Three spin-½ fermions in a double well, in one dimension

Three spin-½ fermions (ħ = m = 1) move in the continuum on the whole line, in the potential v(x) = −6 exp(−(x + 1)²) − 6 exp(−(x − 1)²). They have the Gaussian repulsion w(r) = 2 exp(−r²). E is the lowest doublet, and E′ the lowest quartet.

Bounds, including those on v, orbital energies and Onsager's cost, are rounded outwards (lower ones down, upper ones up). Gaps and the percentage recovered come from the printed numbers.

Cutting the line at ±6 with Neumann conditions can only lower E, and v ≥ −0.001 outside. With one, two or three particles out there, their repulsion dropped and the rest bounded as below, the energy is at least −9.492 − 0.001 = −9.493, −5.064 − 2 × 0.001 = −5.066 or −3 × 0.001 = −0.003. So a lower bound for |x| < 6 holds on the whole line, up to −9.493.

Inside the cuts, orbitals 1 to 5 have energies of at least −5.064, −4.503, −2.710, −1.385, −0.228. Dropping w gives E ≥ −2 × 5.064 − 4.503 = −14.631.

Onsager: w is positive definite, so the three particles with countercharges 1.3 and 1.3 at −1 and 1 have energy ≥ 0, self-terms included. In place of their repulsion, v gains 1.3w(|x + 1|) + 1.3w(|x − 1|), at a cost of ½(3 + 1.3² + 1.3²)w(0) + 1.69w(2) ≤ 6.442. The new levels inside the cuts give E ≥ −2 × 2.767 − 2.185 − 6.442 = −14.161, recovering 25% of w's effect (about 1.88).

A preliminary trial state gives E ≤ −12.74. Bazley's inequality w ≥ P[P(w + c)⁻¹P]⁻¹P − c holds for any projection P and shift c > 0. If P keeps the orbital products with energy under the cutoff −12.74 + 3c, all others stay at or above −12.74, and a finite matrix gives the bound. Projected singly, the pairs in the orbitals (1,1,2), even or odd under exchange, would trade means for harmonic means:
pair | number | ⟨w⟩ | 1/⟨1/(w + 0.5)⟩ − 0.5
(1,1) even | 1 | 0.961 | 0.565
(1,2) odd | 1.5 | 0.839 − 0.574 ≈ 0.265 | 0.158
(1,2) even | 0.5 | 0.839 + 0.574 ≈ 1.413 | 1.146
First order is about −14.631 + 0.961 + 1.5 × 0.265 + 0.5 × 1.413 ≈ −12.566. The cutoff −11.24 keeps seven doublets and gives −12.902. The best trial state's main configurations in the first eight orbitals have these uncertified weights.
orbitals | energy | in that matrix's lowest state | in the best trial state
(1,1,2) | −2 × 5.064 − 4.503 = −14.631 | 0.9659 | 0.9470
(1,2,3) | −5.064 − 4.503 − 2.710 = −12.277 | 0.0272 | 0.0355
(1,1,4) | −2 × 5.064 − 1.385 = −11.513 | 0.0069 | 0.0101
(2,3,3) | −4.503 − 2 × 2.710 = −9.923 | left out | 0.0029
(1,2,5) | −5.064 − 4.503 − 0.228 = −9.795 | left out | 0.0013
(1,3,4) | −5.064 − 2.710 − 1.385 = −9.159 | left out | 0.0010
(2,2,4) | −2 × 4.503 − 1.385 = −10.391 | left out | 0.0005
all others | – | under 0.0005 | 0.0017

Rayleigh–Ritz with walls at ±6 gives upper bounds, and gaps are relative to w's effect, 1.88.
c | cutoff | Neumann states | lower | upper | gap | time
0.5 | −11.24 | 7 | −12.91 | −12.70 | 11% | 0.098 s
1 | −9.74 | 17 | −12.798 | −12.730 | 3.6% | 0.11 s
2 | −6.74 | 66 | −12.754 | −12.743 | 0.59% | 0.14 s
3 | −3.74 | 184 | −12.7474 | −12.7455 | 0.10% | 0.22 s
7 | 8.26 | 1561 | −12.746180 | −12.746168 | 0.00064% | 3.4 s
At the fixed cutoff −3.74, c = 0.15 gives −12.7602, c = 1.5 gives −12.7488, c = 3 gives −12.7474 and c = 3.3 gives only the omitted states' −3.74 − 3 × 3.3 = −13.64. Altogether −12.746180 ≤ E ≤ −12.746168.

The same method encloses the other state.
state | bound without w (inside the cuts) | main orbitals and weight | lower | upper | minus E
lowest quartet | −12.277 | (1,2,3), 97% | −11.0622085 | −11.0622049 | [1.6839595, 1.6839751]

Other repulsions give:
w | E | E′ − E
0.2 exp(−r²) | [−14.42637, −14.42635] | [2.28048, 2.28052]
0.5 exp(−r²) | [−14.12735, −14.12732] | [2.17313, 2.17324]
exp(−r²) | [−13.64721, −13.64715] | [2.00230, 2.00259]
3 exp(−r²) | [−11.9161, −11.9141] | [1.38747, 1.38988]